Ternary alloy on the fcc lattice: how to share the energy among clusters

The infinite fcc lattice consists of the integer points (x, y, z) with x + y + z even, with metric R² = x² + y² + z². Each site holds an atom X, Y or Z. An X or Y has the energy −μ, and a pair of them has V, labelled by its symmetry class and species. Z has no energy.

class | R² | example | pairs per site
1 | 2 | (0,0,0) to (1,1,0) | 6

Bound the ground-state energy per site, E₀, for (V₁_XX, V₁_YY, V₁_XY, μ_X, μ_Y) = (4, 2, 1, 11, 11), (4, 3, 2, 18, 24) and (6, −3, −5, 9, 9).

With θ and P the fractions of sites and of ordered pairs that hold those species, the energy per site is E = 6V₁_XX P₁_XX + 6V₁_YY P₁_YY + 12V₁_XY P₁_XY − μ_X θ_X − μ_Y θ_Y. If a cluster's energy ε averages to E over its symmetry images, then E₀ ≥ min ε. Equal shares divide each coefficient by the number of such terms in the cluster. Optimized shares, from a linear program, move weight between terms that are congruent under the lattice's symmetries. Consistent marginals also allow differences of congruent products that are not in H, which average to zero too. Every bound is checked exactly on all states. The clusters need not be nested, and a site's letter also stands for its value.

sites | cluster | terms in θ_X, θ_Y, P₁_XX, P₁_YY, P₁_XY | states up to symmetry
4 | a (0,0,0), b (1,1,0), c (1,0,1), d (0,1,1) | 4, 4, 6, 6, 12 | 15
6 | a (1,0,−1), b (1,−1,0), c (0,0,0), d (2,0,0), e (1,1,0), f (1,0,1) | 6, 6, 12, 12, 24 | 56
7 | a (0,1,−1), b (1,2,−1), c (0,0,0), d (1,1,0), e (2,2,0), f (1,0,1), g (2,1,1) | 7, 7, 12, 12, 24 | 276
8 | a (0,0,0), b (2,0,0), c (−1,1,0), d (3,1,0), e (−1,0,1), f (3,0,1), g (0,1,1), k (2,1,1) | 8, 8, 12, 12, 24 | 1053

The 4-site cluster can be checked by hand. The table below lists its states up to symmetry, with their sums of the terms in θ_X, θ_Y, P₁_XX, P₁_YY, P₁_XY, and their energies.
For (4, 2, 1, 11, 11), equal shares for (θ_X, θ_Y, P₁_XX, P₁_YY, P₁_XY) are (−11/4, −11/4, 4, 2, 1), which gives ε₁ ≥ −9/2.
For (4, 3, 2, 18, 24), equal shares are (−9/2, −6, 4, 3, 2), which gives ε₂ ≥ −19/2.
For (6, −3, −5, 9, 9), equal shares are (−9/4, −9/4, 6, −3, −5), which gives ε₃ ≥ −33.

abcd | sums of its terms | 4ε₁ | 2ε₂ | 4ε₃
ZZZZ | 0, 0, 0, 0, 0 | 0 | 0 | 0
ZZZX | 1, 0, 0, 0, 0 | −11 | −9 | −9
ZZZY | 0, 1, 0, 0, 0 | −11 | −12 | −9
ZZXX | 2, 0, 1, 0, 0 | −6 | −10 | 6
ZZXY | 1, 1, 0, 0, 1 | −18 | −17 | −38
ZZYY | 0, 2, 0, 1, 0 | −14 | −18 | −30
ZXXX | 3, 0, 3, 0, 0 | 15 | −3 | 45
ZXXY | 2, 1, 1, 0, 2 | −9 | −14 | −43
ZXYY | 1, 2, 0, 1, 2 | −17 | −19 | −79
ZYYY | 0, 3, 0, 3, 0 | −9 | −18 | −63
XXXX | 4, 0, 6, 0, 0 | 52 | 12 | 108
XXXY | 3, 1, 3, 0, 3 | 16 | −3 | −24
XXYY | 2, 2, 1, 1, 4 | −4 | −12 | −104
XYYY | 1, 3, 0, 3, 3 | −8 | −15 | −132
YYYY | 0, 4, 0, 6, 0 | 4 | −12 | −108

For (4, 2, 1, 11, 11), take species Y at (0,0,0); species X at (0,1,1); otherwise species Z, with periods (2,0,0), (0,2,0), (0,0,2) (4-site cell). Its moments (θ_X, θ_Y, P₁_XX, P₁_YY, P₁_XY) are (1/4, 1/4, 0, 0, 1/12), so E₀ ≤ −9/2. The table gives a lowest state of each cluster under equal shares, and its lower bounds. Gaps, in brackets, are relative to the ordering energy (a uniformly random configuration’s energy minus this one’s), −2 + 9/2 = 5/2. Consistent marginals gain nothing over optimized shares on these clusters. An entry “same” repeats the bound to its left.

sites | lowest state | equal | optimized
4 | ZZXY | −9/2 | same
6 | ZXYYXZ | −16/3 (33%) | same
7 | XYYZXXY | −45/7 (77%) | −16/3 (33%)
8 | ZZZZXXYY | −9/2 | same

So E₀ = −9/2. On 7 sites equal shares pick XYYZXXY, which, averaged over the cluster's symmetries, gives ⟨dʸ⟩ = 0 but ⟨aʸ⟩ = 1/2 (aˣ is 1 if a holds X, and otherwise 0), although these are congruent.

For (4, 3, 2, 18, 24), take species X at (0,0,0); species Z at (1,0,1); otherwise species Y, with periods (2,0,0), (0,2,0), (0,0,2) (4-site cell). Its moments are (1/4, 1/2, 0, 1/6, 1/6), so E₀ ≤ −19/2. Gaps, in brackets, are relative to the ordering energy, −20/3 + 19/2 = 17/6. Consistent marginals gain nothing over optimized shares on these clusters.

sites | lowest state | equal | optimized
4 | ZXYY | −19/2 | same
6 | ZXYYXZ | −10 (18%) | same
7 | XYYZXXY | −12 (88%) | −10 (18%)
8 | ZZXXYYYY | −19/2 | same

So E₀ = −19/2. On 7 sites equal shares pick XYYZXXY, which gives ⟨aʸdˣ⟩ = 0 but ⟨aʸbˣ⟩ = 1/2.

For (6, −3, −5, 9, 9), take species X at (0,0,0); otherwise species Y, with periods (2,0,0), (0,2,0), (0,0,2) (4-site cell). Its moments are (1/4, 3/4, 0, 1/2, 1/4), so E₀ ≤ −33. Gaps, in brackets, are relative to the ordering energy, −32/3 + 33 = 67/3. Consistent marginals gain nothing over optimized shares on these clusters.

sites | lowest state | equal | optimized
4 | XYYY | −33 | same
6 | XYYYYX | −35 (9.0%) | same
7 | XYYYXXY | −36 (13%) | −35 (9.0%)
8 | XXYYYYYY | −33 | same

So E₀ = −33.

The linear programs for the two largest clusters took 0.1 s on 7 sites and 0.4 s on 8 sites.